Casimir inequalities for a spin-½ Heisenberg strip with three sites, one square and six pentagons per cell

Each cell n ∈ ℤ has spins aₙ, bₙ and cₙ of length ½ (ħ = 1), and

H = Σₙ [aₙ·bₙ + aₙ·bₙ₊₁ + bₙ·aₙ₊₁ + bₙ·cₙ₊₁ + cₙ·aₙ₊₂ + cₙ·cₙ₊₁].

Bound the ground-state energy per cell, e, in exact rationals by adding angular momenta.

Bounds and percentage ranges are rounded outwards (lower ends down, upper ends up). The gap and percentages come from the printed bounds.

Averaged over n, let x = ⟨aₙ·bₙ⟩, y = ⟨aₙ·bₙ₊₁⟩, z = ⟨bₙ·aₙ₊₁⟩, u = ⟨bₙ·cₙ₊₁ + cₙ·aₙ₊₂⟩/2 and v = ⟨cₙ·cₙ₊₁⟩, so that e = x + y + z + 2u + v. A block here is two groups of spins, with one coupling inside each and one between them. The pairs in a group of total length A add up to [A(A + 1) − Σs(s + 1)]/2, and groups of lengths A ≥ B have a scalar product in [−B(A + 1), AB]. A block's lowest level, averaged over its images under the lattice's symmetries, is a linear inequality on the means, and a linear program combines these.

Single bonds give x ≥ −3/4, y ≥ −3/4, z ≥ −3/4, u ≥ −3/4 and v ≥ −3/4, so e ≥ −3/4 − 3/4 − 3/4 − 3/2 − 3/4 = −9/2 = −4.5.

Blocks of three spins:
- b₁·(a₁ + c₂) ≥ −½×(1 + 1), so x + u ≥ −1 (the last optimum had −3/2).
- b₂·(a₁ + a₃) ≥ −½×(1 + 1), so y + z ≥ −1 (was −3/2).
- b₂·(a₁ + c₃) ≥ −½×(1 + 1), so y + u ≥ −1 (was −3/2).
- b₁·(a₂ + c₂) ≥ −½×(1 + 1), so z + u ≥ −1 (was −3/2).
- c₂·(c₁ + c₃) ≥ −½×(1 + 1), so v ≥ −1/2 (was −3/4).
Then e = (x + u) + (1/2)(y + z) + (1/2)(y + u) + (1/2)(z + u) + v ≥ −1 − 1/2 − 1/2 − 1/2 − 1/2 = −3. An optimal point is x = −1/2, y = −1/2, z = −1/2, u = −1/2, v = −1/2.

Blocks of four spins:
- b₂·(a₁ + a₂ + a₃) ≥ −½×(3/2 + 1), so x + y + z ≥ −5/4 (was −3/2).
- c₂·(b₁ + c₁ + a₄) ≥ −½×(3/2 + 1), so 2u + v ≥ −5/4 (was −3/2).
Then e = (x + y + z) + (2u + v) ≥ −5/4 − 5/4 = −5/2 = −2.5. An optimal point is x = −5/12, y = −5/12, z = −5/12, u = −5/12, v = −5/12.

Blocks of five spins:
- b₂·(a₁ + a₂ + a₃ + c₃) ≥ −½×(2 + 1), so x + y + z + u ≥ −3/2 (was −5/3).
- c₂·(b₁ + c₁ + c₃ + a₄) ≥ −½×(2 + 1), so u + v ≥ −3/4 (was −5/6).
Then e = (x + y + z + u) + (u + v) ≥ −3/2 − 3/4 = −9/4 = −2.25. An optimal point is x = −3/4, y = −1/4, z = −1/4, u = −1/4, v = −1/2. Such blocks of six gain nothing in x, y, z, u and v alone.

All two-group blocks of up to six among nine consecutive spins (ordered a₁, b₁, c₁, a₂, …), with 16 unknowns, give e ≥ −1.9555 from 16 inequalities, a separate certificate that is not printed.

From above, take products of blocks in which two groups at full length are coupled to their least total spin. The projection theorem gives the moments, and a bond between blocks has their product. Periods of 1, 2 and 3 cells were searched.
- Single spins, repeated every two cells: point a₁, a₂, c₂ up and b₁, c₁, b₂ down. Then x = −1/4, y = −1/4, z = −1/4, u = (−2×1/4 + 2×1/4)/4 = 0 and v = −1/4, so e ≤ −1.
- Pairs, repeated every two cells: couple c₁ with c₂ to a singlet, so that ⟨c₁·c₂⟩ = −3/4; point a₁, a₂ up and b₁, b₂ down. Then x = −1/4, y = −1/4, z = −1/4, u = 0 and v = (−3/4 + 0)/2 = −3/8, so e ≤ −9/8 = −1.125.
- Up to four spins, repeated every two cells: couple a₁ + a₂ (spin 1) with b₁ + b₂ (spin 1) to a singlet, so that, for example, ⟨a₁·b₁⟩ = −1/2; couple c₁ with c₂ to a singlet, so that ⟨c₁·c₂⟩ = −3/4. Then x = −1/2, y = (−1/2 + 0)/2 = −1/4, z = (−1/2 + 0)/2 = −1/4, u = 0 and v = (−3/4 + 0)/2 = −3/8, so e ≤ −11/8 = −1.375.

Numerically, locally translation-invariant density matrices on 11 spins certify e ≥ −1.778 (0.9 s for the best cluster tried), and a matrix-product state of bond dimension 32 certifies e ≤ −1.701 (1 s). The gap between the rational bounds −1.9555 (from all two-group blocks) and −11/8 is 0.581, about 34% of |e| ≈ 1.701. By the numerical bounds, the rational lower bound's own error is 30 to 44% of that gap.

The matrix-product state has x = −0.452, y = −0.312, z = −0.306, u = −0.115 and v = −0.402 (uncertified). Its excess over −9/4 is the sum of each inequality's slack times its multiplier:

inequality | slack | multiplier | product
x + y + z + u ≥ −3/2 | 0.315 | 1 | 0.315
u + v ≥ −3/4 | 0.233 | 1 | 0.233

These products, from the rounded means, add up to 0.548.

With coupling J on the v bonds, e = x + y + z + 2u + Jv. Keep to coupled pairs. Other blocks then matter too:
- c₂·(b₁ + a₄) ≥ −½×(1 + 1), so u ≥ −1/2.

J | optimal x, y, z, u, v | e ≥
0 to 1 | −1/2, −1/4, −1/4, −1/2, −1/4 | −2 − (1/4)J
1 to 4 | −3/4, −1/4, −1/4, −1/4, −1/2 | −7/4 − (1/2)J